The best shape of cluster for the attractive Hubbard model on the kagome bilayer at n = 1

Spin-½ electrons move on an infinite two-dimensional lattice with sites A, B, C, D, E and F in each cell. Each cell's bonds, with the far end's cell offset in brackets, are of two types:
  α: A–B, A–C, B–C, D–E, D–F, E–F, B–A(1,0), E–D(1,0), C–A(0,1), F–D(0,1), B–C(1,−1), E–F(1,−1), with t = 1
  β (between the layers): A–D, B–E, C–F, with t = 0.7
Each site has five bonds.

  H = −Σ_bonds t T_ij + Σ_sites U d_i,

with T_ij = Σ_σ (c†_iσ c_jσ + h.c.), n_i = n_i↑ + n_i↓ and d_i = n_i↑ n_i↓. Here U = −3. There is n = 1 electron per site, and e is the ground-state energy per site.

Which of these clusters of five sites gives the highest lower bound on e? Sites are named by position, so B10 is site B of cell (1,0).
  (a) A01 B01 D01 C10 F10
  (b) A01 B01 D01 A10 C10
  (c) A01 B01 E01 A10 C10
  (d) A01 B01 D01 F01 C10
  (e) A01 B01 E01 F01 C10
  (f) A01 B01 C01 D01 C10
  (g) A01 B01 C01 E01 C10
  (h) A01 B01 C01 E01 F10
  (i) A00 B00 C00 D00 E00

Bounds are rounded outwards (lower ones down, upper ones up). Gaps come from the printed numbers.

Averaging a ground state over the lattice's symmetries keeps its energy and gives equivalent terms equal means. All sites are equivalent. So if a cluster operator h has the same total coefficient, for each type of term, as one cell of H − μ Σ n_i, then 6e − 6μ = ⟨h⟩, which is at least the lowest level λ of h over all sectors of particle number and Sᶻ. Each bound has its own best μ, and a cluster's means refer to a mixture of the lowest states of h with the right density. A cell has twelve α bonds and three β bonds, so with the sites numbered as listed, equal weights are:
cluster | bonds | shape | weight of a bond (α, β) | of a site
(a) | α 12 24, β 13 45 | path | 6, 3/2 | 6/5
(b) | α 12 25 45, β 13 | path | 4, 3 | 6/5
(c) | α 12 25 45, β 23 | tree | 4, 3 | 6/5
(d) | α 12 25 34, β 13 | path | 4, 3 | 6/5
(e) | α 12 25 34, β 23 | tree | 4, 3 | 6/5
(f) | α 12 13 23 25, β 14 | triangle, two dangling sites | 3, 3 | 6/5
(g) | α 12 13 23 25, β 24 | triangle, two dangling sites | 3, 3 | 6/5
(h) | α 12 13 23 45, β 24 | triangle, two dangling sites | 3, 3 | 6/5
(i) | α 12 13 23 45, β 14 25 | triangle, 4-ring | 3, 3/2 | 6/5

Upper bounds come from trial states. Uncorrelated sites, filled at random so as to minimize just the on-site terms, have energy −1.5. A BCS state (on-site pair amplitudes up to 0.23) gives e ≤ −2.5851. Separate strips holding 11/15 of the bonds, in matrix-product states of bond dimension 50, give e ≤ −2.3888. A gap is the distance from a lower bound to −2.5851, relative to the energy −1.5 + 2.5851 = 1.0851 gained over the uncorrelated sites.

Each bound is at its best μ. N lists the particle numbers in one optimal mixture, with uncertified probabilities.
cluster | equal weights | optimized weights | gap | N | seconds
(a) | −4.1534 | −4.0174 | 132% | 4 (0.372), 5 (0.255), 6 (0.373) | 0.1
(b) | −4.0918 | −3.9549 | 126% | 4 (0.423), 5 (0.154), 6 (0.423) | 0.2
(c) | −4.0523 | −3.7501 | 107% | 4 (0.38), 5 (0.24), 6 (0.38) | 0.3
(d) | −4.2175 | −4.0245 | 133% | 4 (0.44), 5 (0.12), 6 (0.44) | 0.2
(e) | −4.1829 | −3.7588 | 108% | 3 (0.073), 4 (0.384), 5 (0.105), 6 (0.353), 7 (0.053), 8 (0.028), others (0.004) | 0.3
(f) | −3.6401 | −3.3115 | 67% | 4 (0.443), 5 (0.114), 6 (0.443) | 0.2
(g) | −3.6023 | −3.2269 | 59% | 4 (0.50), 6 (0.50) | 0.2
(h) | −3.6850 | −3.3259 | 68% | 4 (0.406), 5 (0.188), 6 (0.406) | 0.2
(i) | −3.6020 | −3.2428 | 61% | 4 (0.50), 6 (0.50) | 0.1

Cluster (g) is best after optimization, while with equal weights (i) is best. More bonds do not settle it: (i) has 6, against 5 in (g). Reweighting helps (e) most, by 0.4241.

The weights of (d), at μ = −1.5, round to
  h = −6.12 T_12 − 4.73 T_25 − 1.15 T_34 − 2.1 T_13 − 4.44 d_1 − 10.6 d_2 − 2.68 d_3 + 0.5 d_4 − 0.78 d_5 + 2.22 n_1 + 5.3 n_2 + 1.34 n_3 − 0.25 n_4 + 0.39 n_5.
With 0, 1, 2, … electrons the lowest levels are about 0.00, −4.87, −12.42, −13.57, −15.147, −15.146, −15.147, −13.57, −12.42, −4.87, 0.00. The proved minimum gives e ≥ [−15.1468 − 1.5 × 6]/6 ≥ −4.0245.

The weights of (i), at μ = −0.34, round to
  h = −4.3 T_12 − 7.44(T_13 + T_23)/2 − 0.26 T_45 − 2.1(T_14 + T_25)/2 − 13.72(d_1 + d_2)/2 − 4.77 d_3 + 0.49(d_4 + d_5)/2 + 1.53(n_1 + n_2)/2 + 0.07 n_3 + 0.44(n_4 + n_5)/2.
The levels are about 0.00, −7.39, −17.21, −17.32, −17.414, −17.394, −17.419, −16.70, −16.29, −15.03, −13.92. The proved minimum gives e ≥ [−17.4193 − 0.34 × 6]/6 ≥ −3.2433. A separate certificate, not shown, has less rounded coefficients, and its own minimum over all particle numbers gives −3.2428.

For (g), at μ = −0.77, h is the sum over rows of the coefficient times the average of the operators.
operators | equal share | mean at equal shares (uncertified) | optimized coefficient, rounded
T_ij on α bonds, total −12:
  T_12, T_23 | 1/2 | 0.91 | −7.96
  T_13 | 1/4 | 1.58 | −1.6
  T_25 | 1/4 | 1.26 | −2.44
d_i, total −18:
  d_1, d_3 | 2/5 | 0.21 | −2.44
  d_2 | 1/5 | 0.20 | −15.19
  d_4 | 1/5 | 0.47 | 0.24
  d_5 | 1/5 | 0.62 | −0.61
n_i, total 4.62:
  n_1, n_3 | 2/5 | 0.81 | −1.68
  n_2 | 1/5 | 0.83 | 6.06
  n_4 | 1/5 | 1.04 | −0.11
  n_5 | 1/5 | 1.50 | 0.35
The terms that leave no choice add −2.1 T_24.
The levels are about 0.00, −5.64, −13.42, −14.04, −14.746, −14.739, −14.737, −14.718, −14.715, −10.64, −8.76. The proved minimum gives e ≥ [−14.7458 − 0.77 × 6]/6 ≥ −3.2277. A separate certificate with less rounded coefficients gives −3.2269. Equal weights let ⟨n_5⟩ exceed ⟨n_1⟩ by 0.69, and the optimum brings both to about 1.00.

The gap 0.6418 of (g) splits among the terms of H by the difference of their uncertified means:
term | coefficient per site | mean in the bound | in the best trial state | part of the gap
T_ij on α bonds | −2 | 0.9686 | 0.7675 | 0.402
T_ij on β bonds | −0.35 | 0.8999 | 0.3947 | 0.177
d_i | −3 | 0.3249 | 0.3040 | 0.063

Two shapes can share H, each adding its own λ. Pairing (g) with (a), (b), (c), (d), (e), (f), (h) or (i) gains nothing at this precision.

Result: −3.2269 ≤ e ≤ −2.5851, a gap of 59%. The lower bound comes from the separate certificate for cluster (g).

With U tripled, the optimized bounds become (a) −6.0559, (b) −6.0033, (c) −5.8422, (d) −6.0736, (e) −5.9030, (f) −5.5456, (g) −5.4643, (h) −5.6135 and (i) −5.5463, so the lead is unchanged.